Quantum Max Cut on a triangulated polyhedron with 10 vertices, with weights

On 10 qubits, hᵢⱼ = (1 − SWAPᵢⱼ)/2 projects on a singlet. Bound the top eigenvalue λ of Σ w hᵢⱼ over the 24 edges:
w = 3 on 1–10, 2–3, 2–4, 2–10, 3–4, 5–9, 6–7, 6–8, 7–8, 7–9
w = 2 on 3–9, 4–6, 8–10
w = 1 on 1–2, 1–4, 1–6, 3–10, 4–5, 4–9, 5–6, 5–7, 6–10, 8–9, 9–10

Bounds are rounded outwards (lower ones down, upper ones up). Percentages come from the printed bounds, and the share of λ that the matching achieves is rounded down.

Any state's score bounds λ from below. A maximum cut, {1,2,6,8,9} | {3,4,5,7,10}, misses 1–2, 1–6, 3–4, 3–10, 4–5, 5–7, 6–8, 8–9, and scores 35/2 as a product state. Singlets on the matching 1–10, 2–3, 4–6, 5–9, 7–8 leave 1/4 on the other edges, and score 14 + 33/4 = 22.25.

From above, a star of d edges has Σh ≤ (d+1)/2, so the positive parts of 2⟨h⟩ − 1 form a fractional matching. Its dual, yᵢ + yⱼ ≥ w with y = 3 on {9} and 3/2 on {1,2,3,4,6,7,8,10} (0 elsewhere), gives λ ≤ (47 + 15)/2 = 31.

Squares of Hermitian operators are nonnegative, and expand by h² = h and {hᵢⱼ, hᵢₖ} = (hᵢⱼ + hᵢₖ − hⱼₖ)/2. Images are under (1 5)(2 7)(3 8)(4 6)(9 10).
  (6 − 3(h₁,₄ + h₂,₄ + h₄,₆) − h₃,₄)² = 36 − 16.5(h₁,₄ + h₂,₄ + h₄,₆) − 6.5h₃,₄ − 4.5(h₁,₂ + h₁,₆ + h₂,₆) − 1.5(h₁,₃ + h₂,₃ + h₃,₆), weight 4, 2 images
  (4 − 2(h₁,₁₀ + h₂,₁₀) − (h₆,₁₀ + h₈,₁₀))² = 16 − 8(h₁,₁₀ + h₂,₁₀) − 4.5(h₆,₁₀ + h₈,₁₀) − 2h₁,₂ − (h₁,₆ + h₁,₈ + h₂,₆ + h₂,₈) − 0.5h₆,₈, weight 4, 2 images
  (6 − 3(h₁,₁₀ + h₂,₁₀) − (h₃,₁₀ + h₆,₁₀) − 2h₈,₁₀)² = 36 − 16.5(h₁,₁₀ + h₂,₁₀) − 6.5(h₃,₁₀ + h₆,₁₀) − 12h₈,₁₀ − 4.5h₁,₂ − 1.5(h₁,₃ + h₁,₆ + h₂,₃ + h₂,₆) − 3(h₁,₈ + h₂,₈) − 0.5h₃,₆ − (h₃,₈ + h₆,₈), weight 18, 2 images
  (6 − 3(h₁,₁₀ + h₂,₁₀) − (h₃,₁₀ + h₆,₁₀ + h₉,₁₀) − 2h₈,₁₀)² ≤ 36 − 15(h₁,₁₀ + h₂,₁₀) − 6(h₃,₁₀ + h₆,₁₀ + h₉,₁₀) − 11h₈,₁₀ − 4.5h₁,₂ − 1.5(h₁,₆ + h₂,₃) − 0.5h₃,₉ − (h₆,₈ + h₈,₉) (non-edges dropped), weight 13, 2 images
  (10 − 5(h₁,₁₀ + h₂,₁₀) − (h₃,₁₀ + h₆,₁₀ + h₉,₁₀) − 3h₈,₁₀)² ≤ 100 − 47.5(h₁,₁₀ + h₂,₁₀) − 11.5(h₃,₁₀ + h₆,₁₀ + h₉,₁₀) − 31.5h₈,₁₀ − 12.5h₁,₂ − 2.5(h₁,₆ + h₂,₃) − 0.5h₃,₉ − 1.5(h₆,₈ + h₈,₉) (non-edges dropped), weight 5, 2 images
  (3 − 2(h₁,₂ + h₁,₁₀ + h₂,₁₀))² = 9 − 6(h₁,₂ + h₁,₁₀ + h₂,₁₀), weight 9, 2 images
  (3 − 2(h₁,₄ + h₁,₆ + h₄,₆))² = 9 − 6(h₁,₄ + h₁,₆ + h₄,₆), weight 34, 2 images
  (3 − 2(h₂,₃ + h₂,₄ + h₃,₄))² = 9 − 6(h₂,₃ + h₂,₄ + h₃,₄), weight 125, 2 images
The weighted sum is ≥ 0, with constant 2×4×36 + 2×4×16 + 2×18×36 + 2×13×36 + 2×5×100 + 2×9×9 + 2×34×9 + 2×125×9 = 6672. Dropping non-edges, each coefficient of −h should reach 272w:
  1–2, 5–7: 4×4.5 + 4×2 + 18×4.5 + 13×4.5 + 5×12.5 + 9×6 = 282
  1–4, 5–6: 4×16.5 + 34×6 = 270, short by 2 each
  1–6, 4–5: 4×4.5 + 4×1 + 18×1.5 + 13×1.5 + 5×2.5 + 34×6 = 285
  1–10, 5–9: 4×8 + 18×16.5 + 13×15 + 5×47.5 + 9×6 = 815.5, short by 0.5 each
  2–3, 7–8: 4×1.5 + 18×1.5 + 13×1.5 + 5×2.5 + 125×6 = 815, short by 1 each
  2–4, 6–7: 4×16.5 + 125×6 = 816
  2–10, 7–9: 4×8 + 18×16.5 + 13×15 + 5×47.5 + 9×6 = 815.5, short by 0.5 each
  3–4, 6–8: 4×6.5 + 4×0.5 + 18×1 + 13×1 + 5×1.5 + 125×6 = 816.5
  3–9, 8–10: 4×4.5 + 18×12 + 13×0.5 + 13×11 + 5×0.5 + 5×31.5 = 543.5, short by 0.5 each
  3–10, 8–9: 18×6.5 + 13×6 + 13×1 + 5×11.5 + 5×1.5 = 273
  4–6: 2×4×16.5 + 2×34×6 = 540, short by 4
  4–9, 6–10: 4×4.5 + 18×6.5 + 13×6 + 5×11.5 = 270.5, short by 1.5 each
  9–10: 2×13×6 + 2×5×11.5 = 271, short by 1
Since h ≤ 1, λ ≤ (6672 + 17)/272 < 24.5920.

Diagonalization certifies 23.06305 ≤ λ ≤ 23.06306. Measured from the lower end, the stars are 34% off and these squares 6.6%. At level k of a hierarchy, a semidefinite program finds the best sum of squares of degree-k polynomials in Paulis or swaps:
  Pauli level 1 (25 moments): λ ≤ 30.8128, 34% off
  swap level 1 (355 moments): λ ≤ 23.6573, 2.6% off
  Pauli level 2 (355 moments, 0.2 s): λ ≤ 23.3482, 1.2% off
  swap level 1 plus products of two edges (2074 moments, 11 s): λ ≤ 23.06306, <0.001% off

Uncertified ⟨h⟩ at swap level 1 (in brackets, the top eigenstate), for one edge of each symmetry class: 0.17 (0.10) on 1–2, 0.48 (0.48) on 1–4, 0.31 (0.09) on 1–6, 0.71 (0.86) on 1–10, 0.58 (0.87) on 2–3, 0.54 (0.43) on 2–4, 0.58 (0.45) on 2–10, 0.37 (0.16) on 3–4, 0.56 (0.49) on 3–9, 0.24 (0.11) on 3–10, 0.65 (0.86) on 4–6, 0.30 (0.40) on 4–9, 0.34 (0.39) on 9–10.

Total spin 5 scores 0. For each lower total spin S, the top eigenvalue, and its bound from swap level 1 with ⟨hS²⟩ = S(S+1)⟨h⟩ imposed:
  S = 4, irrep [9,1], dimension 10 − 1 = 9: 8.255; bound 8.337
  S = 3, irrep [8,2], dimension 45 − 10 = 35: 15.236; bound 15.575
  S = 2, irrep [7,3], dimension 120 − 45 = 75: 20.263; bound 20.719
  S = 1, irrep [6,4], dimension 210 − 120 = 90: 22.838; bound 23.478
  S = 0, irrep [5,5], dimension 252 − 210 = 42: 23.063; bound 23.436
Only S = 0 and 1 have bounds reaching λ.

By the printed squares alone, the matching achieves 22.25/24.5920 ≥ 90.4% of λ.